Raising a lower bound a few operators at a time: 12 electrons in 8 orbitals of the nitronium ion

The nitronium ion (NO₂⁺, SMILES O=[N+]=O, with its heavy atoms numbered from the left). It lies along z. Bond lengths in Å: O1–N, N–O3 1.09. We keep 12 electrons in 8 localized RHF/def2-SVP orbitals, and freeze the other 10. Filled in the mean field: 1 = sp(O1), 2 = sp(O3), 3 = πx(O1–N), 4 = πy(O1–N), 5 = πx(N–O3), 6 = πy(N–O3). Empty: 7 = πx*(O1–N–O3), 8 = πy*(O1–N–O3).

Let a_p and b_p remove an up and a down electron from orbital p, and E_pq = a_p†a_q + b_p†b_q. Then H = Σ h_pq E_pq + ½ Σ (pq|rs) (E_pq E_rs − δ_qr E_ps) is defined by these rounded integrals, with h_pq = h_qp and (pq|rs) = (qp|rs) = (rs|pq). Any others are set to zero. That can drop small repulsion integrals, apart from their mean field, which we add to h. With that and the rounding, this H is only a model of the active space. Energies are in millihartree.
h11 = −6078, h22 = −6078, h33 = −6029, h44 = −6029, h55 = −6029, h66 = −6029, h77 = −5677, h88 = −5677, h12 = −14, h35 = −69, h37 = −60, h46 = −69, h48 = −60, h57 = −60, h68 = −60
(11|11) = 900, (11|22) = 196, (11|33) = 650, (11|44) = 650, (11|55) = 256, (11|66) = 256, (11|77) = 450, (11|88) = 450, (22|22) = 900, (22|33) = 256, (22|44) = 256, (22|55) = 650, (22|66) = 650, (22|77) = 450, (22|88) = 450, (33|33) = 677, (33|44) = 621, (33|55) = 343, (33|66) = 333, (33|77) = 525, (33|88) = 493, (44|44) = 677, (44|55) = 333, (44|66) = 343, (44|77) = 493, (44|88) = 525, (55|55) = 677, (55|66) = 621, (55|77) = 525, (55|88) = 493, (66|66) = 677, (66|77) = 493, (66|88) = 525, (77|77) = 580, (77|88) = 539, (88|88) = 580
(13|13) = 80, (14|14) = 80, (17|17) = 43, (18|18) = 43, (25|25) = 80, (26|26) = 80, (27|27) = 43, (28|28) = 43, (34|34) = 28, (35|35) = 26, (37|37) = 142, (38|38) = 13, (46|46) = 26, (47|47) = 13, (48|48) = 142, (56|56) = 28, (57|57) = 142, (58|58) = 13, (67|67) = 13, (68|68) = 142, (78|78) = 20
(11|35) = −32, (11|37) = 190, (11|46) = −32, (11|48) = 190, (11|57) = −90, (11|68) = −90, (22|35) = −32, (22|37) = −90, (22|46) = −32, (22|48) = −90, (22|57) = 190, (22|68) = 190, (33|37) = 102, (33|46) = 5, (33|48) = 85, (33|57) = −108, (33|68) = −96, (44|35) = 5, (44|37) = 85, (44|48) = 102, (44|57) = −96, (44|68) = −108, (55|37) = −108, (55|46) = 5, (55|48) = −96, (55|57) = 102, (55|68) = 85, (66|35) = 5, (66|37) = −96, (66|48) = −108, (66|57) = 85, (66|68) = 102, (77|35) = 28, (77|37) = −45, (77|46) = 24, (77|48) = −38, (77|57) = −45, (77|68) = −38, (88|35) = 24, (88|37) = −38, (88|46) = 28, (88|48) = −45, (88|57) = −38, (88|68) = −45
(13|15) = −16, (13|17) = 56, (14|16) = −16, (14|18) = 56, (15|17) = −12, (16|18) = −12, (23|25) = −16, (23|27) = −12, (24|26) = −16, (24|28) = −12, (25|27) = 56, (26|28) = 56, (34|38) = 8, (34|47) = 8, (34|56) = 5, (34|58) = −6, (34|67) = −6, (34|78) = 16, (35|37) = −42, (35|46) = 20, (35|48) = −33, (35|57) = −42, (35|68) = −33, (36|38) = −5, (36|47) = −5, (36|58) = −5, (36|67) = −5, (37|46) = −33, (37|48) = 116, (37|57) = −6, (37|68) = −9, (38|45) = −5, (38|47) = 13, (38|56) = −6, (45|47) = −5, (45|58) = −5, (45|67) = −5, (46|48) = −42, (46|57) = −33, (46|68) = −42, (47|56) = −6, (48|57) = −9, (48|68) = −6, (56|58) = 8, (56|67) = 8, (56|78) = 16, (57|68) = 116, (58|67) = 13

E₀ is the lowest energy of this finite-basis H for 12 electrons with total spin 0. ⟨H⟩ is linear in the moments γ_pq = ⟨E_pq⟩ and Γ(pq|rs) = ⟨E_pq E_rs⟩ − δ_qr γ_ps, the spin-free one- and two-electron reduced density matrices (RDMs). As H is real, we can take the state to be real, with γ_pq = γ_qp and Γ(pq|rs) = Γ(rs|pq) = Γ(qp|sr). Minimizing ⟨H⟩ over all values of the moments that meet a chosen set of necessary conditions is a semidefinite program, and gives a lower bound (the variational 2-RDM method, or bootstrap).

Our operators are the excitations E_pq, the triplet excitations M_pq = √6 b_p†a_q, the singlet pairs S_pq = b_q a_p + b_p a_q, the triplet pairs T_pq = √6 a_q a_p, the hole pairs S† and T†, and c_p = √2 a_p and c†. The square roots only clear fractions. Averaging a state over all directions of its spin leaves γ and Γ unchanged, so we always do so, for trial states too. Then γ and Γ determine the averages of our operators' products. Normal ordering gives
⟨M_pq†M_rs⟩ = 3δ_pr γ_qs − Γ(qp|rs) − 2Γ(qs|rp)
⟨S_pq†S_rs⟩ = Γ(pr|qs) + Γ(ps|qr)

The N-representability conditions that we impose are:
- Sum rules, two for the number of electrons and one for the total spin: Σ γ_pp = 12, Σ_r Γ(pq|rr) = 11γ_pq and Σ_r Γ(pr|rq) = −4γ_pq.
- Box bounds: 0 ≤ γ_pp ≤ 2, 0 ≤ Γ(pp|qq) ≤ 4, and any other γ is within ±1 and Γ within ±2.
- ⟨A†A⟩ ≥ 0 for each single operator A above.
- The square O†O has ⟨O†O⟩ ≥ 0 for every real combination O of the operators in a chosen basis, so that their moment matrix ⟨A†B⟩ is positive semidefinite. It has a block for each type of operator, and the constant 1 counts as type E. Complete blocks give the P (S, T), Q (S†, T†) and G (E, M) conditions.

This H is small enough to diagonalize, so we do that first. To make a trial state, we take the main kets of the exact lowest state, and optimize and round their amplitudes. This trial state, which we don't normalize, gives an upper bound. In its kets, pq creates the singlet pair a_p†b_q† + a_q†b_p†, and pp creates a_p†b_p†.
ψ = 100|11 22 33 44 55 66⟩ − 10|11 22 33 44 55 88⟩ − 10|11 22 33 44 66 77⟩ − 10|11 22 33 55 66 88⟩ − 10|11 22 44 55 66 77⟩ − 7|11 22 33 44 57 68⟩ − 7|11 22 37 48 55 66⟩ − 2|11 22 33 44 55 68⟩ − 2|11 22 33 44 57 66⟩ − 2|11 22 33 44 57 88⟩ − 2|11 22 33 44 68 77⟩ − 2|11 22 33 46 55 88⟩ − 2|11 22 33 48 55 66⟩ + 2|11 22 33 48 57 66⟩ − 2|11 22 35 44 66 77⟩ − 2|11 22 37 44 55 66⟩ + 2|11 22 37 44 55 68⟩ − 2|11 22 37 55 66 88⟩ − 2|11 22 48 55 66 77⟩ − 2|11 33 44 55 66 77⟩ − 2|11 33 44 55 66 88⟩ − 2|22 33 44 55 66 77⟩ − 2|22 33 44 55 66 88⟩ + |11 22 33 44 56 78⟩ − |11 22 33 46 57 88⟩ + |11 22 33 48 66 77⟩ + |11 22 33 57 66 88⟩ + |11 22 34 55 66 78⟩ − |11 22 35 44 68 77⟩ − |11 22 35 48 66 77⟩ + |11 22 37 44 55 88⟩ − |11 22 37 46 55 88⟩ + |11 22 44 55 68 77⟩
Its energy is U ≈ −43360.320, and its correlation energy, counted from its first ket, is 124. The orbitals hold 2.00, 2.00, 1.95, 1.95, 1.95, 1.95, 0.09 and 0.09 electrons, each rounded separately. By the gap we mean U minus the lower bound, and by a gain or loss a rise or fall of the lower bound. We also solve with complete blocks beforehand, and use that bound and E₀ to judge our progress and decide when to stop.

We start from 64 operators, and add 10 by a quick search that, after each solve, takes the candidate with the highest estimated gain per operator. That gives this basis:
Complete blocks: S†, T†
Block E: E37, E48, E57, E68, E73, E75, E84, E86
Block M: M78, M87
The bound is then −43426.6.

At each step we look for single operators or small groups that would rule out the current minimizer, and shortlist them, mainly by cheap estimates that use ψ. We try each candidate by solving again, and keep the one that raises the bound most per operator. Those that we show or work through are picked afterwards: the winner, and a sample that favours large gains and violations. Choices are made before rounding, and ties or very near ties are broken arbitrarily. Gains, losses and computed bounds follow from the rounded gaps, so a very small gain or loss shows as zero. Moments, matrix entries, weights and other diagnostics are each rounded from unrounded values, so they can disagree in the last digits, or show as zero when small. Numbers are computed in floating point unless they are called proved. Proved bounds are rounded outwards, and the windows between them come from the printed numbers, as do percentages. By the minimizer we mean the optimal moments, taken near their analytic centre if they aren't unique.

The dual solution is a certificate: it writes ⟨H⟩ as the bound plus nonnegative terms, such as weighted squares. A term's slack is its value in ψ, so the slacks add up to the gap and show where the bound, or ψ, falls short. In a tight certificate, an operator's square can therefore have a large weight only if the operator nearly annihilates ψ. A certificate's split into squares isn't unique, so squares that we quote in different places can come from different splits. If a square averages to −v at the minimizer, forcing it up to zero should raise the bound by about kv²/2, where k is its stiffness. A new operator often gains more than that, since it allows other squares too. One extra solve gives the stiffness of every square: 1/k = gᵀ(∇²Φ)⁻¹g, where g is the gradient of that average with respect to the independent moments, and Φ = −μ Σ log det is the interior-point solver's barrier, summed over the blocks and scalar inequalities, at the central path's point with μ = gap/200.

Step 1. The gap is 66.3. We try 30 candidates, and show 6.
The off-diagonal moments that lower the minimizer's energy most, relative to ψ, are Γ(11|37) = −0.19 (−0.05 in ψ; coefficient 380 in ⟨H⟩, counting every term with this moment), Γ(11|48) = −0.19 (−0.05 in ψ; coefficient 380 in ⟨H⟩), Γ(22|57) = −0.19 (−0.05 in ψ; coefficient 380 in ⟨H⟩) and Γ(22|68) = −0.19 (−0.05 in ψ; coefficient 380 in ⟨H⟩).
add | lowest eigenvector of the enlarged matrix | eigenvalue −v | eigenvector's square in ψ | k | kv²/2 | gain
1 | 0.5 E37 + 0.5 E48 + 0.5 E57 + 0.2 + … | −0.052 | 0.055 | 6900 | 9.3 | 9.1
E33 | 0.5 E48 + 0.5 E37 + 0.4 E68 + 0.1 E33 + … | −0.075 | 0.076 | 3200 | 9.0 | 11.6
E35 | 0.6 E68 + 0.6 E57 − 0.3 E35 + 0.2 E75 + … | −0.016 | 0.036 | 9900 | 1.3 | 2.7
M34 | 0.6 M87 − 0.6 M78 − 0.5 M34 | −0.082 | 0.12 | 49 | 0.2 | 0.3
M34, M56 | 0.6 M87 − 0.6 M78 − 0.4 M34 − 0.4 M56 | −0.14 | 0.086 | 58 | 0.6 | 0.8
M43 | 0.6 M78 − 0.6 M87 − 0.5 M43 | −0.082 | 0.12 | 49 | 0.2 | 0.3
We keep E33, which counts the electrons in πx(O1–N). The new certificate has E33 in the square of E48 + 0.99 E37 + 0.9 E68 + 0.23 E84 + 0.15 E33 + …, with weight 70, and its cross terms with E33 supply 26 of the coefficient 170 of Γ(33|48) in ⟨H⟩.

Step 2. The gap is 54.7. We try 30 candidates, and show 7.
Slack in each block or other part of the certificate, leaving out any that rounds to zero: E 21, M 1, S† 22, T† 11.
Terms with most slack, taking at most one from each block: the square of E57 + 0.99 E68 − 0.79 E37 − 0.74 E48 + … with weight 59 has 15; the square of S33† + 0.99 S44† + 0.89 S66† + 0.86 S55† + … with weight 17 has 7; the square of T56† − 0.97 T34† − 0.37 T38† − 0.37 T67† + … with weight 100 has 6.
The minimizer has Γ(77|88) = 0.307 (0.05 in ψ), γ33 = 1.90, γ88 = 0.208, Γ(33|66) = 3.60, Γ(36|63) = −1.81, Γ(36|78) = 0.050, Γ(38|76) = 0.050 and Γ(78|87) = 0.005. For O = M78 + 0.4 M63,
⟨O†O⟩ = [3γ88 − 2Γ(77|88) − Γ(78|87)] + 0.16[3γ33 − 2Γ(33|66) − Γ(36|63)] − 0.8[Γ(36|78) + 2Γ(38|76)] = 0.005 + 0.050 − 0.120 = −0.065, against 0.21 in ψ.
Adding M63 would give the enlarged matrix the lowest eigenvalue −0.064, whose eigenvector's square has stiffness 58, which suggests a gain of 0.1. It gains 0.2.
Other candidates:
add | eigenvector | −v | in ψ | k | kv²/2 | gain
E22 | 0.5 E37 + 0.5 E48 + 0.4 E33 − 0.3 E22 + … | −0.037 | 0.036 | 6200 | 4.2 | 8.1
E55 | 0.5 E57 + 0.5 E68 + 0.3 E55 − 0.3 E37 + … | −0.069 | 0.047 | 3700 | 8.8 | 15.0
E66 | 0.5 E57 + 0.5 E68 + 0.3 E66 − 0.3 E37 + … | −0.069 | 0.046 | 3900 | 9.3 | 13.7
M38 | 0.8 M87 + 0.5 M38 − 0.3 M78 | −0.12 | 0.16 | 5.5 | <0.1 | 0.1
M38, M47, M54 | 0.6 M87 − 0.5 M78 − 0.4 M47 + 0.4 M38 + … | −0.28 | 0.14 | 12 | 0.5 | 0.6
M47 | 0.8 M78 + 0.5 M47 − 0.3 M87 | −0.13 | 0.16 | 5.3 | <0.1 | 0.1
We keep E55, which counts the electrons in πx(N–O3). To see why E55 and E33 go together, note that E55|11 22 33 44 55 66⟩ = E33|11 22 33 44 55 66⟩. So this ket of ψ is annihilated by E55 − E33. Its square averages to 0.13 in ψ, against 3.9 for E55 alone. The new certificate has E55 in the square of E57 + 0.82 E68 − 0.76 E37 + 0.64 E55 − 0.63 E33 + 0.34 E86 + …, with weight 83, and its cross terms with E55 supply 123 of the coefficient 170 of Γ(55|68) in ⟨H⟩.

Step 3. The gap is 39.7. We try 31 candidates, and show 7.
Off the diagonal, the energy is lowered most by Γ(11|37) = −0.09 (−0.05 in ψ; coefficient 380 in ⟨H⟩), Γ(22|57) = −0.09 (−0.05 in ψ; coefficient 380 in ⟨H⟩), Γ(48|48) = −0.29 (−0.18 in ψ; coefficient 142 in ⟨H⟩) and Γ(68|68) = −0.29 (−0.18 in ψ; coefficient 142 in ⟨H⟩).
The minimizer has Γ(78|78) = −0.14 (0.00 in ψ; coefficient 20 in ⟨H⟩). For A = M78, B = M87 and C = M58,
⟨A†A⟩ = 3γ88 − 2Γ(77|88) − Γ(78|87) = 0.43
⟨A†B⟩ = −3Γ(78|78) = 0.41, ⟨B†B⟩ = 3γ77 − 2Γ(77|88) − Γ(78|87) = 0.38
⟨A†C⟩ = −2Γ(57|88) − Γ(58|87) = 0.14, ⟨B†C⟩ = −3Γ(58|78) = −0.06, ⟨C†C⟩ = 3γ88 − 2Γ(55|88) − Γ(58|85) = 0.12
So O = A − B − 0.9C has ⟨O†O⟩ = −0.27, against 0.46 in ψ.
Adding M58 would give eigenvalue −0.095 and stiffness 9.1, so we expect less than 0.1. It gains 0.1. The new minimizer satisfies this square mainly by moving Γ(58|78) from 0.021 to −0.042.
Other candidates:
add | eigenvector | −v | in ψ | k | kv²/2 | gain
1 | 0.4 E37 + 0.4 E57 + 0.4 E48 − 0.6 + … | −0.018 | 0.0092 | 22000 | 3.6 | 5.9
E22 | 0.4 E48 − 0.4 E22 + 0.4 E68 + 0.4 E37 + … | −0.024 | 0.012 | 7100 | 2.0 | 5.4
E46 | 0.8 E57 − 0.4 E46 + 0.3 E68 + 0.2 E48 + … | −0.015 | 0.017 | 5000 | 0.6 | 2.0
E53 | 0.5 E68 − 0.5 E53 + 0.5 E48 + 0.4 E57 + … | −0.027 | 0.016 | 4600 | 1.7 | 4.2
E66 | 0.5 E37 − 0.4 E57 + 0.4 E48 − 0.4 E66 + … | −0.027 | 0.025 | 2700 | 1.0 | 3.3
M37, M57, M77 | 0.7 M77 + 0.5 M37 + 0.5 M57 | −0.32 | 0.067 | 32 | 1.6 | 1.0
We keep the constant.

Step 4. The gap is 33.8. We try 32 candidates, and show 6.
Slack by part: single operators 0.1, E 11.2, M 0.8, S† 16.3, T† 5.4.
The minimizer has Γ(78|78) = −0.12 (0.00 in ψ; coefficient 20 in ⟨H⟩). For A = M87, B = M47 and C = M78,
⟨A†A⟩ = 3γ77 − 2Γ(77|88) − Γ(78|87) = 0.32
⟨A†B⟩ = −Γ(47|78) − 2Γ(48|77) = 0.16, ⟨B†B⟩ = 3γ77 − 2Γ(44|77) − Γ(47|74) = 0.17
⟨A†C⟩ = −3Γ(78|78) = 0.36, ⟨B†C⟩ = −3Γ(47|87) = −0.09, ⟨C†C⟩ = 3γ88 − 2Γ(77|88) − Γ(78|87) = 0.41
So O = A − 0.8B − 0.8C has ⟨O†O⟩ = −0.26, against 0.38 in ψ.
Adding M47 would give eigenvalue −0.11 and stiffness 8.7, so we expect 0.1. It gains 0.1. The new minimizer satisfies this square mainly by moving Γ(47|87) from 0.029 to −0.053.
Other candidates:
add | eigenvector | −v | in ψ | k | kv²/2 | gain
E35 | 0.6 E48 + 0.5 E37 − 0.4 E35 + 0.3 E68 + … | −0.011 | 0.012 | 8400 | 0.5 | 1.6
E44 | 0.5 E48 + 0.5 E37 − 0.4 E57 + 0.3 E44 + … | −0.021 | 0.016 | 5600 | 1.2 | 4.7
E66 | 0.5 E68 + 0.5 E57 − 0.4 E37 + 0.3 E66 + … | −0.021 | 0.016 | 5600 | 1.2 | 4.7
M43 | 0.7 M87 − 0.6 M78 + 0.4 M43 | −0.052 | 0.13 | 90 | 0.1 | 0.2
M48, M68, M88 | 0.7 M88 + 0.5 M48 + 0.5 M68 | −0.31 | 0.064 | 30 | 1.4 | 1.1
We keep E44, which counts the electrons in πy(O1–N).

Step 5. The gap is 29.09. We try 29 candidates, and show 8.
The minimizer has Γ(38|78) = 0.09 (0.00 in ψ; coefficient 0 in ⟨H⟩) and Γ(37|88) = −0.11 (0.01 in ψ; coefficient −76 in ⟨H⟩). For A = M38, B = M78 and C = M87,
⟨A†A⟩ = 3γ88 − 2Γ(33|88) − Γ(38|83) = 0.12
⟨A†B⟩ = −2Γ(37|88) − Γ(38|87) = 0.30, ⟨B†B⟩ = 3γ88 − 2Γ(77|88) − Γ(78|87) = 0.26
⟨A†C⟩ = −3Γ(38|78) = −0.26, ⟨B†C⟩ = −3Γ(78|78) = 0.23, ⟨C†C⟩ = 3γ77 − 2Γ(77|88) − Γ(78|87) = 0.21
So O = A − 0.8B + 0.8C has ⟨O†O⟩ = −0.77, against 0.32 in ψ.
Adding M38 would give eigenvalue −0.33 and stiffness 11, so we expect 0.60. It gains 0.44. The new minimizer satisfies this square mainly by moving Γ(38|78) from 0.09 to −0.07.
Other candidates:
add | eigenvector | −v | in ψ | k | kv²/2 | gain
E64 | 0.6 E57 + 0.4 E37 − 0.4 E64 + 0.3 E68 + … | −0.012 | 0.012 | 8100 | 0.58 | 2.03
E66 | 0.5 E68 − 0.5 E37 + 0.4 E57 + 0.4 E66 + … | −0.031 | 0.015 | 4600 | 2.2 | 6.39
M45 | 0.7 M87 − 0.7 M78 − 0.3 M45 | −0.018 | 0.17 | 110 | 0.02 | 0.07
M47 | 0.9 M47 − 0.3 M87 − 0.3 M78 | −0.046 | 0.086 | 5.2 | 0.01 | 0.01
M58 | 0.7 M87 − 0.7 M58 − 0.2 M78 | −0.13 | 0.12 | 2.7 | 0.02 | 0.03
M67 | 0.6 M67 + 0.6 M78 − 0.5 M87 | −0.32 | 0.15 | 7.3 | 0.37 | 0.51
S38, S67, S78 | 0.7 S78 + 0.5 S67 + 0.5 S38 | −0.17 | 0.060 | 58 | 0.84 | 0.76
We keep E66, which counts the electrons in πy(N–O3). Note that E66|11 22 33 44 55 66⟩ = E33|11 22 33 44 55 66⟩. So this ket of ψ is annihilated by E66 − E33. Its square averages to 0.13 in ψ, against 3.9 for E66 alone. The new certificate has E66 in the square of E68 + 0.99 E57 + 0.5 E66 − 0.33 E33 − 0.61 + …, with weight 142.

Step 6. The gap is 22.70. We try 29 candidates, and show 10.
Slack by part: single operators 0.4, E 6.8, M 0.8, S† 12.2, T† 2.5.
Terms with most slack: the square of S33† + S44† + S55† + S66† + … with weight 16 has 4.3; the square of E37 + E48 − E57 − E68 + … with weight 77 has 4.1; the square of T34† + T56† + 0.69 T36† − 0.69 T45† + … with weight 38 has 0.9.
The minimizer has Γ(48|88) = 0.09 (0.01 in ψ; coefficient −90 in ⟨H⟩), Γ(68|88) = 0.09 (0.01 in ψ; coefficient −90 in ⟨H⟩), Γ(88|88) = 0.01 (0.04 in ψ), Γ(44|88) = 0.15, Γ(46|88) = 0.03, Γ(48|84) = −0.03, Γ(48|86) = −0.04, Γ(66|88) = 0.15 and Γ(68|86) = −0.03. For O = S88 − 0.6 S48 − 0.6 S68,
⟨O†O⟩ = 2Γ(88|88) + 0.36[Γ(44|88) + Γ(48|84)] + 0.36[Γ(66|88) + Γ(68|86)] − 2.4Γ(48|88) − 2.4Γ(68|88) + 0.72[Γ(46|88) + Γ(48|86)] = 0.02 + 0.04 + 0.04 − 0.22 − 0.22 − 0.01 = −0.35, against 0.12 in ψ.
Adding S48, S68 and S88 would give eigenvalue −0.19 and stiffness 70, so we expect 1.3. They gain 0.71.
Other candidates:
add | eigenvector | −v | in ψ | k | kv²/2 | gain
E35 | 0.6 E68 + 0.5 E48 − 0.4 E35 − 0.2 E55 + … | −0.015 | 0.0089 | 5900 | 0.66 | 1.92
E77 | 0.6 E77 − 0.5 E37 − 0.5 E57 + 0.3 E48 + … | −0.10 | 0.041 | 440 | 2.2 | 2.53
E88 | 0.6 E88 − 0.5 E48 − 0.5 E68 + 0.3 E37 + … | −0.10 | 0.041 | 440 | 2.2 | 2.53
M38 | 0.8 M78 − 0.6 M38 − 0.2 M87 | −0.17 | 0.15 | 19 | 0.27 | 0.24
M38, M58 | 0.7 M78 − 0.5 M38 − 0.5 M58 − 0.2 M87 | −0.28 | 0.14 | 52 | 2.0 | 1.16
M45 | 0.9 M78 + 0.3 M45 − 0.3 M87 | −0.028 | 0.18 | 100 | 0.04 | 0.12
M47, M67 | 0.7 M87 − 0.5 M47 − 0.5 M67 − 0.2 M78 | −0.28 | 0.14 | 52 | 2.0 | 1.16
M58 | 0.8 M78 − 0.6 M58 − 0.2 M87 | −0.17 | 0.15 | 19 | 0.27 | 0.24
M63 | 0.9 M78 + 0.3 M63 − 0.3 M87 | −0.028 | 0.18 | 100 | 0.04 | 0.12
We keep E77, which counts the electrons in πx*(O1–N–O3). The sum E33 + E55 + E77 counts the electrons in πx(O1–N), πx(N–O3) and πx*(O1–N–O3) together, and that number fluctuates much less than its parts: its variance is 0.0029 in ψ, against 0.13 for E77 alone. The new certificate has E77 in the square of E48 + E68 + 0.94 E77 + 0.76 E33 + 0.76 E55 − 3.79 + …, with weight 6.7.

Step 7. The gap is 20.17. We try 31 candidates, and show 10.
Off the diagonal, the energy is lowered most by Γ(48|48) = −0.25 (−0.18 in ψ; coefficient 142 in ⟨H⟩), Γ(68|68) = −0.25 (−0.18 in ψ; coefficient 142 in ⟨H⟩) and Γ(37|37) = −0.25 (−0.18 in ψ; coefficient 142 in ⟨H⟩).
The minimizer has Γ(78|78) = −0.11 (0.00 in ψ; coefficient 20 in ⟨H⟩). For A = M78, B = M87 and C = M45,
⟨A†A⟩ = 3γ88 − 2Γ(77|88) − Γ(78|87) = 0.32
⟨A†B⟩ = −3Γ(78|78) = 0.321, ⟨B†B⟩ = 3γ77 − 2Γ(77|88) − Γ(78|87) = 0.32
⟨A†C⟩ = −Γ(45|87) − 2Γ(47|85) = −0.079, ⟨B†C⟩ = −Γ(45|78) − 2Γ(48|75) = 0.046, ⟨C†C⟩ = 3γ55 − 2Γ(44|55) − Γ(45|54) = 0.17
So O = A − B + 0.6C has ⟨O†O⟩ = −0.091, against 0.39 in ψ.
Adding M45 would give eigenvalue −0.037 and stiffness 180, so we expect 0.12. It gains 0.17.
Other candidates:
add | eigenvector | −v | in ψ | k | kv²/2 | gain
E35 | 0.5 E68 + 0.5 E48 + 0.4 E37 − 0.4 E35 + … | −0.0074 | 0.0068 | 18000 | 0.49 | 1.84
E46 | 0.6 E57 + 0.6 E37 − 0.4 E46 + 0.3 E48 + … | −0.010 | 0.0071 | 15000 | 0.75 | 1.83
E47, E67, E78 | 0.6 E78 − 0.6 E47 − 0.6 E67 | −0.12 | 0.031 | 83 | 0.60 | 0.24
E53 | 0.5 E48 + 0.5 E68 + 0.4 E57 − 0.4 E53 + … | −0.0074 | 0.0068 | 18000 | 0.49 | 1.84
M38, M58 | 0.6 M87 + 0.5 M38 + 0.5 M58 − 0.3 M78 | −0.35 | 0.12 | 12 | 0.74 | 0.27
M47 | 0.7 M47 + 0.6 M78 − 0.4 M87 | −0.22 | 0.14 | 5.5 | 0.13 | 0.16
M47, M67 | 0.6 M78 + 0.5 M47 + 0.5 M67 − 0.3 M87 | −0.35 | 0.12 | 12 | 0.74 | 0.28
M67 | 0.7 M67 + 0.6 M78 − 0.4 M87 | −0.22 | 0.14 | 5.5 | 0.13 | 0.16
M76 | 0.7 M87 − 0.7 M78 + 0.04 M76 | −0.0070 | 0.20 | 140 | <0.01 | 0.02
We keep E35, which moves an electron from πx(N–O3) to πx(O1–N). Since E35 puts an electron into the nearly full πx(O1–N), it nearly annihilates ψ, and its square averages to only 0.047 there. The new certificate has E35 in the square of E48 + 0.92 E37 − 0.35 E35 − 1.47 + …, with weight 143, and its cross terms with E35 supply −91 of the coefficient −120 of γ57 in ⟨H⟩.

Step 8. The gap is 18.33. We try 29 candidates, and show 9.
The minimizer has Γ(67|87) = 0.12 (0.00 in ψ; coefficient 0 in ⟨H⟩) and Γ(47|87) = 0.10 (0.00 in ψ; coefficient 0 in ⟨H⟩). For A = M67, B = M78, C = M47 and D = M38,
⟨A†A⟩ = 3γ77 − 2Γ(66|77) − Γ(67|76) = 0.09
⟨A†B⟩ = −3Γ(67|87) = −0.37, ⟨B†B⟩ = 3γ88 − 2Γ(77|88) − Γ(78|87) = 0.31
⟨A†C⟩ = −2Γ(46|77) − Γ(47|76) = −0.02, ⟨B†C⟩ = −3Γ(47|87) = −0.30, ⟨C†C⟩ = 3γ77 − 2Γ(44|77) − Γ(47|74) = 0.08
⟨A†D⟩ = −2Γ(36|78) − Γ(38|76) = −0.07, ⟨B†D⟩ = −2Γ(37|88) − Γ(38|87) = 0.03, ⟨C†D⟩ = −2Γ(34|78) − Γ(38|74) = 0.03, ⟨D†D⟩ = 3γ88 − 2Γ(33|88) − Γ(38|83) = 0.09
So O = A + B + 0.8C + 0.03D has ⟨O†O⟩ = −0.80, against 0.23 in ψ.
Adding M38, M47 and M67 would give eigenvalue −0.41 and stiffness 13, so we expect 1.1. They gain 0.56, and separately they gain 0.29, 0.17 and 0.21.
Other candidates:
add | eigenvector | −v | in ψ | k | kv²/2 | gain
E46 | 0.6 E37 + 0.5 E57 + 0.3 E48 − 0.3 E46 + … | −0.0083 | 0.0062 | 17000 | 0.59 | 1.74
E64 | 0.6 E37 + 0.6 E57 − 0.3 E64 + 0.3 E68 + … | −0.0077 | 0.0066 | 17000 | 0.50 | 1.13
E67, E78, E87 | 0.7 E67 − 0.6 E78 − 0.3 E87 | −0.11 | 0.047 | 40 | 0.24 | 0.25
M38 | 0.7 M38 + 0.6 M87 − 0.4 M78 | −0.26 | 0.13 | 6.8 | 0.23 | 0.29
M45 | 0.7 M78 − 0.6 M87 + 0.4 M45 | −0.036 | 0.16 | 200 | 0.13 | 0.17
M67 | 0.7 M67 + 0.6 M78 − 0.3 M87 | −0.26 | 0.13 | 5.3 | 0.18 | 0.21
M74 | 0.7 M87 − 0.7 M78 + 0.03 M74 | −0.0065 | 0.20 | 150 | <0.01 | 0.02
M85 | 0.7 M78 − 0.7 M87 + 0.03 M85 | −0.0043 | 0.20 | 160 | <0.01 | 0.01
We keep E46, which moves an electron from πy(N–O3) to πy(O1–N). Since E46 puts an electron into the nearly full πy(O1–N), it nearly annihilates ψ, and its square averages to only 0.047 there. The new certificate has E46 in the square of E37 + 0.9 E48 − 0.32 E46 − 0.81 + …, with weight 179, and its cross terms with E46 supply −102 of the coefficient −120 of γ68 in ⟨H⟩.

Step 9. The gap is 16.59. We try 47 candidates, and show 8.
Terms with most slack: the square of E57 + E68 − 0.72 E37 − 0.79 + … with weight 107 has 3.9; the square of S66† + 0.99 S55† + 0.98 S44† + 0.98 S33† + … with weight 17 has 3.2; the square of M78 − 0.99 M87 with weight 2.1 has 0.8.
add | eigenvector | −v | in ψ | k | kv²/2 | gain
E64 | 0.6 E57 + 0.5 E37 + 0.4 E68 − 0.3 E64 + … | −0.0039 | 0.0060 | 15000 | 0.11 | 0.46
M38 | 0.7 M38 + 0.6 M87 − 0.4 M78 | −0.24 | 0.13 | 6.6 | 0.19 | 0.24
M47 | 0.7 M47 + 0.6 M78 − 0.4 M87 | −0.24 | 0.13 | 6.6 | 0.19 | 0.24
M47, M67 | 0.6 M78 + 0.5 M47 + 0.5 M67 − 0.3 M87 | −0.36 | 0.12 | 17 | 1.1 | 0.47
M56 | 0.6 M78 − 0.6 M87 + 0.5 M56 | −0.047 | 0.12 | 200 | 0.22 | 0.25
M65 | 0.6 M87 − 0.6 M78 + 0.5 M65 | −0.047 | 0.12 | 200 | 0.22 | 0.24
S37, S57, S88 | 0.7 S88 − 0.5 S57 − 0.5 S37 | −0.16 | 0.091 | 35 | 0.45 | 0.19
S56, S78 | S78 + 0.1 S56 | −0.020 | 0.023 | 110 | 0.02 | 0.04
We keep E64, which moves an electron from πy(O1–N) to πy(N–O3). The new certificate has E64 in the square of E57 + 0.83 E68 − 0.19 E64 − 0.7 + …, with weight 168, and its cross terms with E64 supply all of the coefficient −66 of Γ(46|57) in ⟨H⟩.

Step 10. The gap is 16.13. We try 27 candidates, and show 10.
Slack by part: single operators 1.4, E 5.7, M 0.8, S† 6.9, T† 1.3.
add | eigenvector | −v | in ψ | k | kv²/2 | gain
E53 | 0.5 E57 + 0.5 E68 − 0.3 E53 − 0.3 + … | −0.0033 | 0.0048 | 22000 | 0.12 | 0.81
E88 | 0.5 E68 + 0.5 E48 − 0.4 E37 − 0.2 E88 + … | −0.00070 | 0.0058 | 20000 | <0.01 | 0.02
M34 | 0.6 M78 − 0.6 M87 + 0.5 M34 | −0.047 | 0.12 | 210 | 0.23 | 0.25
M38 | 0.7 M38 + 0.6 M87 − 0.4 M78 | −0.25 | 0.13 | 6.6 | 0.21 | 0.25
M47 | 0.7 M47 + 0.6 M78 − 0.4 M87 | −0.22 | 0.13 | 6.4 | 0.15 | 0.20
M47, M67 | 0.6 M78 + 0.5 M67 + 0.5 M47 − 0.3 M87 | −0.36 | 0.12 | 17 | 1.1 | 0.42
M56 | 0.6 M78 − 0.6 M87 + 0.5 M56 | −0.048 | 0.12 | 210 | 0.24 | 0.26
M58 | 0.7 M58 + 0.6 M87 − 0.4 M78 | −0.22 | 0.13 | 6.5 | 0.16 | 0.20
M67 | 0.7 M67 + 0.6 M78 − 0.3 M87 | −0.24 | 0.13 | 6.3 | 0.18 | 0.20
M85 | 0.7 M78 − 0.7 M87 + 0.03 M85 | −0.0056 | 0.20 | 170 | <0.01 | 0.02
We keep E53, which moves an electron from πx(O1–N) to πx(N–O3). The new certificate has E53 in the square of E68 + 0.91 E57 − 0.25 E53 − 1.13 + …, with weight 188, and its cross terms with E53 supply −84 of the coefficient −120 of γ37 in ⟨H⟩.

Step 11. The gap is 15.32. We try 45 candidates, and show 4.
Gains from some candidates: E47, E67 and E78 → 0.61; E47, E78 and E87 → 0.25; M34 → 0.26; M43 → 0.25.
A larger group can help where its members can't. So when progress is slow, we may also add many of a block's operators at once, and repeatedly drop those that the certificate needs least. Of the groups along the way that are small enough for one step (never over 14) and keep over 15% of the gain that the pruning starts with, we take the one that gains most per operator. Blocks that are hardly violated or lack fewer than four operators are left out. A dash means that the operators added gain too little to be worth pruning, or that pruning left no such group.
block | lowest eigenvalue if complete | missing operators | gain from all | group left by pruning | its gain | per operator
E | −0.18 | 47 | 3.96 | E22, E38, E43, E47, E58, E65, E67, E78, E87, E88 | 3.30 | 0.33
M | −0.49 | 62 | 3.51 | M34, M56 | 0.62 | 0.31
S | −0.39 | 36 | 1.83 | S33, S44, S48, S55, S66, S68, S77, S88 | 1.42 | 0.18
We keep E22, E38, E43, E47, E58, E65, E67, E78, E87 and E88.

With 20 operators added, the bound is −43372.34 and the gap is 12.02. We stop here, because little is left to gain in this way.

To judge what completing one block would gain, we can add up kv²/2 over the negative eigenvectors that it would have at the last minimizer:
block | lowest eigenvalue | Σ kv²/2 | gain
E | −0.011 | 0.24 | 0.66
M | −0.081 | 0.90 | 1.22
S | −0.14 | 1.5 | 0.95
T | 0.037 | 0 | 0.00
Completing every block, which gives all of P, Q and G, would leave a gap of 10.04. Adding the T1 and T2 conditions as well, ⟨O†O + OO†⟩ ≥ 0 for every cubic O, would leave 4.24.

Call an orbital full if it holds over 1.5 electrons in ψ, empty if under 0.5, and otherwise half-full. This is what the bound loses when a whole class of operators is taken out of the basis, leaving aside the constant and any linear operators:
block | takes electrons from | puts them into | operators | loss
E | full | full | 11 | 32.6
E | empty | full | 8 | 185.4
E | full | empty | 4 | 159.4
E | empty | empty | 4 | 3.43
M | empty | empty | 2 | 0.00
S† | – | full, full | 21 | 2900
S† | – | empty, full | 12 | 1348
S† | – | empty, empty | 3 | 530
T† | – | full, full | 15 | 35.2
T† | – | empty, full | 12 | 17.71
T† | – | empty, empty | 1 | 4.08

The sum-of-squares certificate for the conditions that we chose, rounded to rational numbers and verified in exact arithmetic, proves E₀ ≥ −43372.34. These are some of its main squares:
weight | operator | slack
213 | E37 + 0.81 E48 − 0.42 E55 + 2.38 + … | 2.2
212 | E68 + 0.8 E57 + 0.43 E55 − 2.03 + … | 2.2
92 | S55† + 0.34 S57† − 0.14 S37† + 0.13 S77† + … | 0.7
91 | S33† + 0.34 S37† − 0.16 S57† + 0.12 S77† + … | 0.7
91 | S44† + 0.34 S48† − 0.14 S68† + 0.13 S88† + … | 0.7
68 | E48 − 0.67 E57 − 0.63 E66 + 3.11 + … | 0.7
Note that S55†|11 22 33 44 66 77⟩ = S77†|11 22 33 44 55 66⟩. These kets have amplitudes −10 and 100 in ψ, so they cancel in S55† + 0.1 S77†. Its square averages to 0.0048 in ψ, against 0.040 for S55† alone.

With the trial state, we have proved −43372.34 ≤ E₀ ≤ −43360.32, a window of 12.02, or 10% of ψ's correlation energy. Our earlier diagonalization gave E₀ ≈ −43364.04, so the lower bound is off by 8.30 and the upper by 3.72.